Building the Kantorovich potential of five electrons on 12 sites of a kagome lattice

A finite lattice model has five electrons, at most one per site. Along two unit vectors at 60°, the sites are A (3,0), B (4,0), C (5,0), D (2,1), E (4,1), F (1,2), G (2,2), H (3,2), J (4,2), K (2,3), L (0,4), M (1,4):

    A B C
   D   E
  F G H J
     K
  L M

The softened Coulomb pair energy 120/√(r² + 1) is rounded to w = 85, 60, 54, 42, 38, 33, 32, 29, 26 at squared distances r² = 1, 3, 4, 7, 9, 12, 13, 16, 21. The mean occupations are ρ = A 0.4, B 0.2, C 0.2, D 0.4, E 0.4, F 0.4, G 0.8, H 0.8, J 0.4, K 0.6, L 0.2, M 0.2. A plan is a mixture of configurations (lists of occupied sites) with these means, and V is the least mean repulsion of any plan. No quantum state with these occupations has less.

The pair energies are
   B  C  D  E  F  G  H  J  K  L  M
A 85 54 85 60 54 60 54 42 42 32 33
B    85 60 85 42 54 60 54 42 29 32
C       42 85 33 42 54 60 38 26 29
D          54 85 85 60 42 54 42 42
E             42 60 85 85 54 32 38
F                85 54 38 60 60 54
G                   85 54 85 54 60
H                      85 85 42 54
J                         60 33 42
K                            60 85
L                               85

Given any potential u on the sites, call a configuration's repulsion minus its sum of u its net energy. If c is the lowest of the 792 net energies, averaging gives V ≥ c + Σ u_i ρ_i. Start from the Hartree potential Σ_{j≠i} w_ij ρ_j, rounded: u = A 254, B 276, C 237, D 292, E 293, F 273, G 299, H 296, J 268, K 289, L 220, M 255. The lowest is BDFJM, with c = 491 − 276 − 292 − 273 − 268 − 255 = −873, so V ≥ −873 + 1399 = 526.

If every lowest configuration has at most k electrons in a set S, but ρ(S) > k, raising u on S by δ gains δ(ρ(S) − k), until a fuller configuration ties. Each step scans many sets for an S with a large gain. It lists the configurations that are lowest, then one that ties with them soonest and its present net energy.
1. S = AFGHK has ρ = 3 but gets 1 from BDFJM. BDFJK has 2 there, at 537 − 276 − 292 − 273 − 268 − 289 = −861, so δ = 12. Now u = (266, 276, 237, 292, 293, 285, 311, 308, 268, 301, 220, 255), c = −885, V ≥ 550.
2. S = GHK has ρ = 2.2 but gets at most 1 from BDFJK, BDFJM. ACFHK has 2 there, at 528 − 266 − 237 − 285 − 308 − 301 = −869, so δ = 16. Now u = (266, 276, 237, 292, 293, 285, 327, 324, 268, 317, 220, 255), c = −901, V ≥ 569.2.
3. S = CEGHJL has ρ = 2.8 but gets at most 2 from ACFHK, BDFJK. CDHKL has 3 there, at 503 − 237 − 292 − 324 − 317 − 220 = −887, so δ = 14. Now u = (266, 276, 251, 292, 307, 285, 341, 338, 282, 317, 234, 255), c = −929, V ≥ 580.4.
4. S = DEFGH has ρ = 2.8 but gets 2 from ACFHK, CDHKL. CDGHL has 3 there, at 532 − 251 − 292 − 341 − 338 − 234 = −924, so δ = 5. Now u = (266, 276, 251, 297, 312, 290, 346, 343, 282, 317, 234, 255), c = −939, V ≥ 584.4.
5. S = ADGHJK has ρ = 3.4 but gets 3 from ACFHK, CDGHL, CDGHM, CDHKL. CDGJK has 4 there, at 562 − 251 − 297 − 346 − 282 − 317 = −931, so δ = 8. Now u = (274, 276, 251, 305, 312, 290, 354, 351, 290, 325, 234, 255), c = −963, V ≥ 587.6.
6. S = GHK has ρ = 2.2 but gets 2 from ACFHK, CDGHL, CDGHM, CDGJK, CDHKL. ACGHK has 3 there, at 599 − 274 − 251 − 354 − 351 − 325 = −956, so δ = 7. Now u = (274, 276, 251, 305, 312, 290, 361, 358, 290, 332, 234, 255), c = −977, V ≥ 589.
7. S = DEFGHJ has ρ = 3.2 but gets at most 3 from ACFHK, ACGHK, CDGHK, CDGHL, CDGHM, CDGJK, CDHKL. DEGHL has 4 there, at 599 − 305 − 312 − 361 − 358 − 234 = −971, so δ = 6. Now u = (274, 276, 251, 311, 318, 296, 367, 364, 296, 332, 234, 255), c = −995, V ≥ 590.2.
8. S = ABFG has ρ = 1.8 but gets 1 from CDGHK, CDGHL, CDGHM, CDGJK, DEGHL. AEFHK has 2 there, at 590 − 274 − 318 − 296 − 364 − 332 = −994, so δ = 1. Now u = (275, 277, 251, 311, 318, 297, 368, 364, 296, 332, 234, 255), c = −996, V ≥ 591.
9. S = EGHJKM has ρ = 3.2 but gets at most 3 from AEFHK, AGHJL, BFGJK, CDGHK, CDGHL, CDGHM, CDGJK, DEGHL. DEGHM has 4 there, at 623 − 311 − 318 − 368 − 364 − 255 = −993, so δ = 3. Now u = (275, 277, 251, 311, 321, 297, 371, 367, 299, 335, 234, 258), c = −1005, V ≥ 591.6.

The lowest configurations can now be mixed into ρ, and such a plan attains the bound:
probability | configuration | repulsion | sum of u
0.2 | AEFHK | 60 + 54 + 54 + 42 + 42 + 85 + 54 + 54 + 60 + 85 = 590 | 1595
0.2 | AGHJL | 60 + 54 + 42 + 32 + 85 + 54 + 54 + 85 + 42 + 33 = 541 | 1546
0.2 | BFGJK | 42 + 54 + 54 + 42 + 85 + 38 + 60 + 54 + 85 + 60 = 574 | 1579
0.2 | CDGHK | 42 + 42 + 54 + 38 + 85 + 60 + 54 + 85 + 85 + 85 = 630 | 1635
0.2 | DEGHM | 54 + 85 + 60 + 42 + 60 + 85 + 38 + 85 + 60 + 54 = 623 | 1628
Hence V = 0.2·590 + 0.2·541 + 0.2·574 + 0.2·630 + 0.2·623 = 591.6, which is 107.64 below the mean field, Σ_{i<j} w_ij ρ_i ρ_j = 699.24. Relative to that 107.64, the gap was 61% initially, 21% after step 2, 3.7% after step 5, 1.3% after step 7 and 0.56% after step 8.